Density-matrix conditions for an 11-site piece of the triangular lattice in the extended Hubbard model

The sites, with one orbital each, lie on a triangular grid:

 1   2   3   4   5
   6       7   8   9
            10  11

The 18 nearest-neighbour bonds are 1–2–3–4–5, 7–8–9, 10–11, 1–6, 2–6, 3–7, 4–7, 4–8, 5–8, 5–9, 7–10, 8–10, 8–11 and 9–11. The Hamiltonian is H = −t Σ hᵢⱼ + U Σ nᵢ↑nᵢ↓ + V Σ (nᵢ − 1)(nⱼ − 1), where hᵢⱼ = Σσ (c†ᵢσ cⱼσ + h.c.) hops along a bond. Here t = −1, U = 4 and V = 1 on the bonds, so energies are in units of |t|.

We bound E₀, the lowest energy of this finite lattice model with 11 electrons and any spin, by minimizing ⟨H⟩ under conditions that every two-electron density matrix obeys. The dual solutions are verified in interval arithmetic.

Bounds are rounded outwards (lower ones down, upper ones up, after a tiny safety margin that can shift even round values). Gaps, gains and their percentages come from the printed numbers.

The one-electron levels are −2.023, −2, −1.475, −1 (three times), −0.052, 1, 1.513, 2.239 and 3.798, so 11 free electrons leave an open shell, with five in the three orbitals at −1. The best determinant found gives E₀ ≤ −7.619 and a Lanczos vector of spin 1/2 over 213,444 determinants gives E₀ ≤ −8.900, a correlation energy of 1.281.

Averaged over spin rotations and the four permutations of the sites that preserve H, the one- and two-electron density matrices have 1495 distinct entries, which fix ⟨H⟩ and are tied by ⟨Σnᵢ⟩ = 11 and ⟨c†c(Σnᵢ − 11)⟩ = 0. Condition D asks for ⟨A†A⟩ ≥ 0 for every combination A of products cc, which gives blocks of 66 singlet and 55 triplet pairs. Alone, it lets all 55 electron pairs take the ground state of two electrons with the one-body terms divided by 10, after the products of charges are expanded. That energy is at least −1.1398 for a singlet and −1.1396 for a triplet, so E₀ ≥ 18 + 55×(−1.1398) = −44.6890. This puts 5.81 electrons in one orbital.

Q does the same for c†c†, and G for c†c less a constant, with 121 charge and 121 spin operators. T1 and T2 ask for ⟨A†A + AA†⟩ ≥ 0 with A made of ccc or of c†cc, in which three-electron terms cancel. Here their terms lie on at most two sites or on one of the 31 connected triples. Symmetry splits the blocks further.

conditions | largest block | seconds | E₀ ≥ | gap/correlation energy
DQ | 35 | 2.5 | −18.001 | 710%
DG | 59 | 3.6 | −9.920 | 80%
DQG | 59 | 4.6 | −9.781 | 69%
DQG + T1 | 83 | 6.1 | −9.584 | 53%
DQG + T2 terms within a bond | 64 | 4.9 | −9.781 | 69%
DQG + T2 terms on any two sites | 163 | 7.5 | −9.718 | 64%
DQG + T1 + T2 | 256 | 23 | −9.425 | 41%
DQG at Sᶻ = ½, without the spin average | 117 | 64 | −9.680 | 61%

The optima found violate the missing conditions by these lowest eigenvalues, for A with a unit vector of coefficients over distinct products of spin orbitals.

optimum | Q (singlet, triplet) | G (charge, spin) | T1 (spin ½, 3/2) | T2 (spin ½, 3/2)
D | −4.5, −4.5 | −24, −26 | −4.4, −2.4 | −22, −22
DQ | imposed | −2.5, −1.2 | −0.50, −0.50 | −2.5, −1.2
DG | −0.18, −0.015 | imposed | −0.12, −0.0080 | −0.10, −0.042
DQG | imposed | imposed | −0.040, −0.021 | −0.048, −0.033
DQG + T1 | imposed | imposed | imposed | −0.019, −0.021

A most violated T2 operator at the DQG optimum has 0.3%, 71.3% and 28.4% of its weight on one, two and three sites. Of the 0.356 that T1 and T2 gain together, T1 alone brings 55% and T2 within bonds 0%. Taking one block out of DQG lowers its unrounded bound by 8.220 for G's charge block, 0.355 for G's spin block, 0.133 for Q's singlets, 0.105 for D's singlets, 0.019 for D's triplets and 0.002 for Q's triplets. Some of the uncertified optimal moments compare with the symmetry-averaged trial state's as follows.

moment | DQ | DQG | all five | trial state
⟨n₁⟩ | 1.000 | 1.016 | 1.033 | 1.057
⟨n₂⟩ | 1.000 | 0.989 | 0.967 | 0.913
⟨n₃⟩ | 1.000 | 0.915 | 0.925 | 0.911
⟨n₄⟩ | 1.000 | 1.017 | 1.010 | 1.044
⟨n₅⟩ | 1.000 | 0.971 | 0.970 | 0.918
⟨n₁↑n₁↓⟩ | 0.000 | 0.110 | 0.133 | 0.151
⟨n₂↑n₂↓⟩ | 0.000 | 0.115 | 0.118 | 0.084
⟨n₃↑n₃↓⟩ | 0.000 | 0.092 | 0.114 | 0.114
⟨n₄↑n₄↓⟩ | 0.000 | 0.140 | 0.155 | 0.199
⟨n₅↑n₅↓⟩ | 0.000 | 0.110 | 0.125 | 0.115
⟨h₁₂⟩ | 0.000 | −0.687 | −0.618 | −0.475
⟨h₁₆⟩ | 0.000 | −1.142 | −1.284 | −1.523
⟨h₂₃⟩ | −0.0002 | −1.092 | −1.187 | −1.174
⟨h₃₄⟩ | 0.000 | −0.734 | −0.738 | −0.723
⟨h₄₅⟩ | 0.000 | −0.884 | −0.909 | −0.855
⟨S₁·S₂⟩ | 0.000 | −0.126 | −0.072 | −0.011
⟨S₁·S₆⟩ | 0.000 | −0.354 | −0.395 | −0.519
⟨S₂·S₃⟩ | −0.00008 | −0.300 | −0.325 | −0.314
⟨S₃·S₄⟩ | 0.000 | −0.123 | −0.109 | −0.088
natural occupation 5 | 1.000 | 1.529 | 1.515 | 1.815
natural occupation 6 | 1.000 | 1.492 | 1.507 | 1.050
natural occupation 7 | 1.000 | 0.347 | 0.327 | 0.265

As the electron number N varies, the first three rungs give these lower bounds.

N | best determinant | trial spin | E₀ ≤ | DQ | DG | DQG | last gap/correlation energy
7 | −8.196 | 1/2 | −8.804 | −13.999 | −9.297 | −9.227 | 70%
8 | −9.114 | 1 | −9.890 | −16.162 | −10.562 | −10.480 | 76%
9 | −9.383 | 3/2 | −10.249 | −17.781 | −11.112 | −11.000 | 87%
10 | −8.742 | 1 | −9.792 | −18.007 | −10.921 | −10.760 | 92%
11 | −7.619 | 1/2 | −8.900 | −18.001 | −9.920 | −9.781 | 69%
12 | −5.915 | 0 | −7.353 | −14.123 | −8.110 | −7.966 | 43%
13 | −3.414 | 1/2 | −4.604 | −9.370 | −5.466 | −5.154 | 46%